Barta's bound for the XY model on a polyhedron of 26 triangles and 3 quadrilaterals

For 18 spins 1/2, H = Σ (−SᵢˣSⱼˣ − SᵢʸSⱼʸ) over 45 bonds: the path 1–2–…–18, 1–3, 1–12, 1–18, 2–4, 2–5, 2–18, 3–7, 3–12, 4–7, 5–9, 5–15, 5–18, 6–8, 6–9, 7–11, 7–12, 8–10, 8–11, 9–15, 10–15, 11–13, 11–14, 12–17, 13–16, 13–17, 14–16, 15–18, 16–18. Bound the lowest energy E with total Sᶻ = 0, and the step from E to the lowest energy with Sᶻ = 1.

Bounds are rounded outwards (lower ones down, upper ones up) unless marked “about”, and the stars' minima are rounded down. Errors and the step's range come from the printed bounds.

Every exchange element is −1/2, though the graph has odd loops, so E ≥ min Hψ/ψ for any ψ > 0 on the 48,620 configurations with 9 spins down. If a counts antiparallel bonds, ψ = 1 has Hψ/ψ = −0.5a. As a is at most 31 and averages 45×2×9×9/(18×17) = 405/17, −15.5 ≤ E ≤ −11.911.

Take ψ = tᵃ with t = 1.09. Exchanging an antiparallel bond's spins adds −½t^(the change in a) to the diagonal energy. The worst configuration at each a:
a | configurations | down spins of the worst | Hψ/ψ
31 | 96 | {1,2,5,7,9,10,13,14,17} | −½(3 + 10t⁻¹ + 12t⁻² + 2t⁻⁵ + 4t⁻⁶) ≥ −12.980
30 | 408 | {1,2,4,6,8,11,13,15,16} | −½(3t + 4 + 8t⁻¹ + 7t⁻² + 3t⁻³ + 4t⁻⁴ + t⁻⁶) ≥ −13.124
29 | 1224 | {1,2,4,8,9,11,13,15,16} | −½(6t + 5 + 6t⁻¹ + 4t⁻² + 4t⁻³ + 4t⁻⁴) ≥ −13.167
28 | 2868 | {2,3,5,8,9,11,12,13,16} | −½(4t + 8 + 12t⁻¹ + 2t⁻² + 2t⁻³) ≥ −13.299
27 | 4868 | {1,2,4,6,8,10,13,14,17} | −½(2t² + 4t + 11 + 8t⁻¹ + 2t⁻²) ≥ −13.380
26 | 5544 | {1,2,4,6,8,10,13,14,16} | −½(t³ + 2t² + 7t + 9 + 6t⁻¹ + t⁻²) ≥ −13.324
25 | 5856 | {1,2,4,6,8,9,13,14,16} | −½(t³ + 4t² + 11t + 4 + 4t⁻¹ + t⁻²) ≥ −13.275
24 | 6896 | {1,2,3,6,8,9,13,14,16} | −½(6t² + 18t) ≥ −13.375
23 | 6360 | {1,2,5,6,9,11,12,13,14} | −½(t⁴ + 2t³ + 10t² + 8t + 2) ≥ −13.302
22 | 4428 | {1,2,5,6,8,9,11,13,14} | −½(t⁴ + 4t³ + 8t² + 6t + 3) ≥ −12.819
21 | 3468 | {1,2,3,8,9,10,11,13,14} | −½(3t⁴ + 7t³ + 3t² + 5t + 1 + 2t⁻¹) ≥ −12.575
20 | 2700 | {2,4,5,6,7,11,12,13,14} | −½(t⁶ + 4t⁴ + 7t³ + 2t² + 4t + t⁻¹ + t⁻²) ≥ −12.442
19 | 1644 | {2,4…8,11,13,14} | −½(6t⁴ + 8t³ + 2t² + 2t + 1) ≥ −12.193
18 | 912 | {2,3,4,7,8,10,11,13,14} | −½(t⁶ + t⁵ + 5t⁴ + 6t³ + 2t² + 2t + t⁻¹) ≥ −11.759
17 | 624 | {1,2,3,4,7,8,10,11,14} | −½(t⁶ + 3t⁵ + 4t⁴ + 4t³ + 3t² + t + 1) ≥ −11.387
16 | 360 | {1,3,6,7,8,9,11,12,13} | −½(4t⁶ + t⁵ + 3t⁴ + 4t³ + t² + 2t + t⁻¹) ≥ −10.974
15 | 232 | {1,3,6,7,8,11,12,13,14} | −½(6t⁶ + 3t⁴ + 6t³) ≥ −11.034
14 | 72 | {1,3,4,6,7,8,10,11,12} | −½(4t⁶ + 2t⁵ + 4t⁴ + 4t) ≥ −9.896
13 | 48 | {1,2,3,4,7,8,10,11,12} | −½(6t⁶ + 4t⁵ + t⁴ + 2t³) ≥ −10.110
12 | 12 | {1…9} | −½(2t⁶ + 4t⁵ + 2t⁴ + 2t³ + 2t²) ≥ −8.650
So E ≥ −13.380. Raising t worsens the row a = 24, and lowering it a = 27. Numerically, those values of a hold 12% and 18% of the true state's weight.

For comparison, a star of d bonds with Sᶻ = m has its lowest level at −Δ/4 − ½√((d+1)²/4 + (Δ² − 1)m²) if |m| ≤ (d − 1)/2, where Δ = 0 is the zz coupling. Its polarized states, at Δd/4, lie higher. H is half the sum of the stars of 4, 5 and 6 bonds around every site, with the minima −½√(2.5² − 1×0.5²), −6/4 and −½√(3.5² − 1×0.5²), so E ≥ ½(−6×1.225 − 6×1.5 − 6×1.733) = −13.374.

The eigenvector certifies −12.47442 ≤ E ≤ −12.47441. Barta's and Rayleigh's bounds, each optimized, with parameters counted after symmetry and errors relative to that upper end:
  tᵃ (1 parameter, 0.2 s): −13.380 (7.3%) and −12.413 (0.49%)
  a factor per bond (5 parameters, 0.2 s): −13.202 (5.8%) and −12.430 (0.36%)
  + pairs at distance 2 (14 parameters, 0.4 s): −12.703 (1.8%) and −12.4726 (0.015%)
  + all pairs (17 parameters, 0.3 s): −12.637 (1.3%) and −12.47360 (0.0065%)
Rayleigh's best t is about 1.129, and at its unrounded value Barta's bound is about −14.1.

With 8 spins down, such functions give [−12.497, −12.3181]. So by them alone the step lies between −12.497 + 12.4736 = −0.0234 and −12.3181 + 12.637 = 0.3189, which doesn't even show its sign. That sector's eigenvector certifies [−12.31890, −12.31889], and the two eigenvectors narrow the difference to [0.15551, 0.15553].